Extended Bose–Hubbard model on the kagome lattice at filling 1

Each site of the infinite kagome lattice (corner-sharing triangles) holds any number of bosons, n = b†b. A site has 4 neighbours.
H = −Σ_⟨ij⟩ K_ij + 2 Σ_⟨ij⟩ n_i n_j + Σ u_i, with K_ij = b_i†b_j + h.c. and u = 6n(n − 1).
Bound e, the lowest energy per site at mean density ⟨n⟩ = 1.

Bounds and percentage ranges are rounded outwards (lower ends down, upper ends up). Gaps and other percentages come from the printed numbers.

Anderson's bound writes H as a sum of overlapping cluster Hamiltonians h, each at least its lowest level. A chemical potential handles the density: replacing u by v = u − 6n shifts e by −6. Each h conserves N = Σ n, so small N can be diagonalized (levels at or near the minimum are rounded down, to certified floors). For the tail of large N, h is bounded by a sum of one-site floors, since ±K_ij ≤ n_i + n_j, and n_i n_j ≥ 0.
A bond has h = −K₁₂ + 2n₁n₂ + ¼(v₁ + v₂). On |1, 1⟩, |2, 0⟩ (symmetrized) it is [−1, −2; −2, 0]. For N = 0…4 the lowest levels are 0, −2.5, −2.5616, −0.146, 4.753. For whole n the floor is 1.5n² − 4n ≥ 3n − 8 on each end, so h ≥ 3N − 16, which is at least −1 from N = 5 on. So e ≥ 6 + 2 × (−2.5616) ≥ 0.876.

For the star of bonds around a site, let h be 0.68u − 6.73n at the centre, plus the mean of 0.32u − 4.25n − 2K + 4n n_centre over its 4 neighbours. For N = 0…8 the lowest levels are 0, −6.901, −7.897, −8.312, −8.501, −8.5063, −8.263, −7.809, −7.187, and none is below −6.385 from there to N = 19. For whole n the floor is 4.08n² − 12.81n ≥ 2n − 13.3 on the centre and 0.48n² − 2.0425n ≥ 2n − 8.49 on each of 4 tips, so h ≥ 2N − 47.26, which is at least −7.26 from N = 20 on. The stars add up to H with u replaced by u − 10.98n, so e ≥ 10.98 − 8.5063 ≥ 2.473.

Trial states bound e from above. The best Gutzwiller product of one-site states that was found has probabilities P(0), P(1), … ≈ 0.142, 0.721, 0.133, 0.004, <0.001, … with |⟨b⟩| = 0.80. From its unrounded amplitudes, on-site energy 1.7544, neighbours' interaction 4 and hopping −2.5596 give e ≤ 3.195. Products of clusters of 2 sites, holding 1/4 of the bonds, give 3.114. Those of 3 sites, holding 1/2 of the bonds, give 3.015.

In the table, a cluster's bonds first have equal weights within a class, each with its share of its ends. Then each u, n, K_ij and n_i n_j gets its own weight. The chemical potential is optimized for every entry. Sectors up to the listed N are certified one by one, on symmetric states, which hold the lowest level by Perron–Frobenius. A double star is a bond and every bond that touches it. A star's rim is the bonds among its tips. 'With all neighbours' adds every adjacent site, and all bonds among them. An asterisk means that the tail's floor is reached, so a higher N could do better. Gaps from the reweighted bounds to 3.015 are relative to T = 2.66, the size of the hopping energy in the cluster product.
clusters | sites | N ≤ | states in the largest sector | e ≥ (equal) | e ≥ (reweighted) | gap | seconds
bonds | 2 | 24 | 13 | 0.876 | 0.876 | 80% | 0.09
triangles | 3 | 8 | 10 | 1.883 | 1.883 | 43% | 0.04
stars | 5 | 19 | 609 | 2.400 | 2.473 | 20% | 1
stars with their rims | 5 | 19 | 1335 | 2.297 | 2.473 | 20% | 1
double stars | 7 | 21 | 46627 | 2.475* | 2.557* | 17% | 26
bonds with all neighbours | 7 | 21 | 46627 | 2.412* | 2.557* | 17% | 19

For the double stars, leaving the weights of n, of u or of the bonds unoptimized gives 2.514, 2.530 or 2.501. With all weights free, also making equivalent sites agree on every P(n) up to n = 4 gives 2.594. Thus 2.594 ≤ e ≤ 3.015, and the Gutzwiller bound is too high by 6.7% to 23% of T.

With the hopping scaled by s, using reweighted stars with their rims:
s | e ≥ | Gutzwiller e ≤ | its largest |⟨b⟩|
1/4 | 3.936 (limited by the tail) | 4.000 | 0
1/2 | 3.678 | 4.000 | 0
3/4 | 3.168 | 3.752 | 0.67
5/4 | 1.678 | 2.502 | 0.86
3/2 | 0.826 | 1.733 | 0.89
2 | −0.967 | 0.066 | 0.93
As e is concave in s, the true hopping energy at s = 1 is at least (−0.967 − 3.015)/1 = −3.982 and at most (3.015 − 3.678)/0.5 = −1.326.